Electrons at fillings 2/9, 2/5 and 4/5 of the n = 1 Landau level, near a weaker dielectric

Spin-polarized electrons on the infinite plane are confined to the n = 1 Landau level, with ν particles per flux quantum. Lengths are in magnetic lengths ℓ, and energies in e²/ℓ. A half-space with 0.25 times the host's permittivity begins at distance 0.4, which gives each unit charge an image 0.6. The pair potential is v(r) = 1/r + 0.6/√(r² + 0.64), with transform v̂(k) = 2π(1 + 0.6 exp(−0.8k))/k. The level's form factor is F = 1 − (1/2)x, with x = k². We bound ε, the least interaction energy per particle less the uniform mean field, in this projected model.

Bounds are rounded outwards: lower ones and their terms down, and upper ones (the trial states' energies) up. Gaps and percentages come from the printed numbers.

The guiding centres Rⱼ have a structure factor s = ⟨|Σⱼ exp(ik·Rⱼ)|²⟩/N ≥ 0, averaged over angles and without the mean density's peak. Write x = k² and [f] = ∫s f exp(−x/2) dx. A particle has on average aₘ = 2ν − 2(−1)ᵐ + [Lₘ] ≥ 0 partners of relative angular momentum m, with Laguerre's Lₘ(x). The statistics make aₘ = 0 for even m. Pairs of holes can't be negative in number either, so aₘ ≥ 8 − 4/ν for odd m. With U = (1 − (1/2)x)² v̂/(4π), ε = ε₀ + [U]/2, where ε₀ = −½∫U exp(−x/2) dx = −0.62882, rounded down. Since s ≥ 0, any W ≤ U has [W] ≤ [U]. A certificate is a W whose moment the constraints bound from below. Interval arithmetic proves each inequality for all x > 0.

Those are the pair constraints. For three-fermion operators O, ⟨O†O + OO†⟩ ≥ 0 gives matrix conditions on the same unknowns. T2 is for a pair with odd m and a hole with angular momentum j about it, up to some m + j. Its diagonal is aₘ/4 + [ψ] ≥ 1, where ψ = 2(i!/(i + l)!) xˡ Lᵢ⁽ˡ⁾(x)² exp(−x/2), i = min(m, j) and l = |m − j|. T1 is for three particles, up to some total angular momentum, and starts with 3a₁ + a₃ ≥ 16 − 16/(3ν).

ν = 2/9.
W = 0.161L₀ + 0.035L₁ + 0.121L₂ + 0.023L₃ = 0.34 − 0.346x + 0.19x²/2 − 0.023x³/6 ≤ U

x | 0.5 | 1 | 1.9 | 4 | 7.7 | 10 | 15
U | 0.5333 | 0.1587 | 0.0011 | 0.2803 | 1.559 | 2.651 | 5.602
W | 0.1903 | 0.0852 | −0.0007 | 0.2307 | 1.558 | 2.547 | 3.588

So [W] = 0.448 − 0.68ν + 0.035a₁ + 0.023a₃, and ε ≥ −0.62882 + 0.14844 = −0.48038.

ν = 2/5. Use T2 for m = 1 and j = 2, with ψ = x(2 − x)² exp(−x/2). The optimum with pair constraints alone violates it, with a₁/4 + [ψ] = 0.705.
W = 0.1062L₀ + 0.013675L₁ + 0.0906L₂ + 0.0074L₃ + 0.0427ψ = 0.217875 − 0.217075x + 0.1128x²/2 − 0.0074x³/6 + 0.0427ψ ≤ U

x | 0.5 | 1 | 1.9 | 4 | 6.6 | 12.8
U | 0.5333 | 0.1587 | 0.0011 | 0.2803 | 1.109 | 4.215
W | 0.1607 | 0.0819 | 0.0009 | 0.2655 | 1.107 | 4.199

So [W] ≥ 0.22251 + 0.0064a₃ + 0.0427(a₁/4 + [ψ] − 1) + 0.001(3a₁ + a₃ − 8/3), and ε ≥ −0.62882 + 0.11125 = −0.51757.

ν = 4/5.
W = 0.177L₀ + 0.045L₁ + 0.126L₂ + 0.026L₃ = 0.374 − 0.375x + 0.204x²/2 − 0.026x³/6 ≤ U

x | 0.5 | 1 | 1.8 | 4 | 7.6 | 10 | 15
U | 0.5333 | 0.1587 | 0.0045 | 0.2803 | 1.516 | 2.651 | 5.602
W | 0.2115 | 0.0967 | 0.0042 | 0.2287 | 1.513 | 2.491 | 3.074

So [W] = 0.0786 + 0.045(a₁ − 3) + 0.026(a₃ − 3), and ε ≥ −0.62882 + 0.03930 = −0.58952.

Upper bounds come from Hartree–Fock states. Uniform occupation gives νε₀, and each density wave adds its direct energy less its exchange.

State | ν = 2/9 | ν = 2/5 | ν = 4/5
uniform occupation | −0.1397 | −0.2515 | −0.5030
stripes | −0.3838 (period 5.4) | −0.4574 (period 5.1) | −0.5643 (period 5.5)
triangular Wigner crystal | −0.4310 | −0.4636 | −0.5772 (of holes)
triangular crystal of 2-particle bubbles | −0.3724 | −0.4711 | −0.5588 (of holes)
triangular crystal of 3-particle bubbles | – | −0.4465 | –

Optimized lower bounds follow, first from the pair constraints up to a given m, and last with one group of them left out.

Constraints | ν = 2/9 | ν = 2/5 | ν = 4/5 | Time
s ≥ 0 alone | −0.6289 | −0.6289 | −0.6289 | –
m ≤ 1 | −0.6289 | −0.6289 | −0.6289 | 0.05 s
m ≤ 3 | −0.4792 | −0.5233 | −0.5895 | 0.08 s
m ≤ 5 | −0.4670 | −0.5229 | −0.5853 | 0.08 s
m ≤ 7 | −0.4662 | −0.5224 | −0.5847 | 0.07 s
m ≤ 11 | −0.4657 | −0.5221 | −0.5847 | 0.09 s
m ≤ 15 | −0.4654 | −0.5221 | −0.5846 | 0.1 s
m ≤ 19 | −0.4651 | −0.5221 | −0.5845 | 0.2 s
pairs and T1 to 15 | −0.4651 | −0.5185 | −0.5845 | 0.3 s
pairs and T2 to 4 | −0.4651 | −0.5169 | −0.5845 | 0.2 s
pairs and T2 to 10 | −0.4637 | −0.5078 | −0.5843 | 0.7 s
pairs and T1 to 15 and T2 to 16 | −0.4594 | −0.5036 | −0.5837 | 1.4 s
m ≤ 19 without the statistics' zeros | −0.4656 | −0.5224 | −0.5846 | –
m ≤ 19 without aₘ ≥ 0 | −0.4988 | −0.5285 | −0.5845 | –
m ≤ 19 without hole pairs | – | – | −0.5954 | –

With gaps relative to the best trial state's gain over uniform occupation:
At ν = 2/9, −0.4594 ≤ ε ≤ −0.4310 (9.7%); T1 and T2 close 17% of the gap that pairs leave.
At ν = 2/5, −0.5036 ≤ ε ≤ −0.4711 (15%); T1 and T2 close 36% of the gap that pairs leave.
At ν = 4/5, −0.5837 ≤ ε ≤ −0.5772 (8.8%); T1 and T2 close 11% of the gap that pairs leave.

The first amplitudes at the relaxations' optima are uncertified, and 0 means under 0.0005.

m | 1 | 3 | 5 | 7
pseudopotential Vₘ | 0.639 | 0.487 | 0.367 | 0.308
ν = 2/9: aₘ with pair constraints | 0 | 0 | 0 | 3.39
with T1 and T2 | 0 | 0 | 1.15 | 0.90
in the best trial state | 0.03 | 0.31 | 1.03 | 1.64
ν = 2/5: aₘ with pair constraints | 0.64 | 0 | 5.15 | 1.72
with T1 and T2 | 1.00 | 0.30 | 2.96 | 1.78
in the best trial state | 1.14 | 0.86 | 1.67 | 2.07
ν = 4/5: aₘ with pair constraints | 3.00 | 3.00 | 3.00 | 3.21
with T1 and T2 | 3.00 | 3.00 | 3.08 | 3.29
in the best trial state | 3.00 | 3.04 | 3.18 | 3.35